Two electrons on a ring with a lattice of four wells

Two electrons (ħ = m = 1) move in the continuum on a ring of circumference 8, with −4 ≤ x ≤ 4, in the potential v(x) = −cos(πx). They have the softened Coulomb repulsion w(r) = 0.5/√(r² + 1) along the chord r = (8/π)|sin(πΔx/8)|. E is the lowest singlet without flux. What does a flux Φ of half a quantum do?

Bounds, including those on w and one-electron levels, are rounded outwards (lower ones down, upper ones up). Tabulated gaps come from the printed numbers.

The lowest one-electron levels are:
Φ | orbital | free wavenumber | energy to first order in v | certified at least
0 | 1 | 0 | 0 + 0 | −0.100
0 | 2, 3 | ±(1/4)π | 0.308 + 0 ± 0 | 0.178, 0.178
½ | 1, 2 | ±(1/8)π | 0.077 + 0 ± 0 | −0.029, −0.029
Dropping w gives E ≥ −2 × 0.100 = −0.200, and w ≥ w(8/π) ≥ 0.182 raises that to −0.018.

A preliminary trial state gives E ≤ 0.07. Bazley's inequality w ≥ P[P(w + c)⁻¹P]⁻¹P − c holds for any projection P and shift c > 0. If P keeps the orbital products with energy under the cutoff 0.07 + c, all others stay at or above 0.07, and a finite matrix gives the bound. For the orbitals (1,1) alone, ⟨w⟩ ≈ 0.284 would become 1/1.0263 − 0.7 ≈ 0.274 at c = 0.7. The cutoff 0.77 keeps seven singlets and gives 0.069.

Rayleigh–Ritz gives upper bounds, and gaps are relative to w's effect, 0.270.
c | cutoff | states | lower | upper | gap | time
0.7 | 0.77 | 7 | 0.06918 | 0.06982 | 0.24% | 20 ms
3 | 3.07 | 20 | 0.069532 | 0.069616 | 0.031% | 20 ms
10 | 10.07 | 55 | 0.0695523 | 0.0695534 | 0.00041% | 30 ms
At the fixed cutoff 3.07, c = 0.15 gives 0.069061, c = 1.5 gives 0.069465, c = 3 gives 0.069532 and c = 3.3 gives only the omitted states' 3.07 − 3.3 = −0.23. Altogether 0.0695523 ≤ E ≤ 0.0695534. Even without w, the enclosures of the orbital energies would leave a gap of 3.3×10⁻⁷.

The same method encloses the other states.
state | bound without w | main orbitals and weight | lower | upper | minus E
lowest triplet at Φ = 0 | 0.078 | degenerate | 0.2934075 | 0.2934082 | [0.2238541, 0.2238559]
lowest singlet at Φ = ½ | −0.058 | degenerate | 0.2105272 | 0.2105283 | [0.1409738, 0.1409760]
lowest triplet at Φ = ½ | −0.058 | degenerate | 0.1571319 | 0.1571326 | [0.0875785, 0.0875803]
The flux raises the ground state by between 0.0875785 and 0.0875803. The ground state is a singlet at Φ = 0 and a triplet at Φ = ½.

Other repulsions give:
w | ground state at Φ = 0 | at Φ = ½ | shift
0.05/√(r² + 1) | singlet [−0.17086, −0.17085] | triplet [−0.03586, −0.03585] | [0.13499, 0.13501]
0.125/√(r² + 1) | singlet [−0.12908, −0.12907] | triplet [−0.00352, −0.00351] | [0.12555, 0.12557]
0.25/√(r² + 1) | singlet [−0.06106, −0.06104] | triplet [0.05022, 0.05023] | [0.11126, 0.11129]
0.75/√(r² + 1) | singlet [0.19401, 0.19402] | triplet [0.26331, 0.26332] | [0.06929, 0.06931]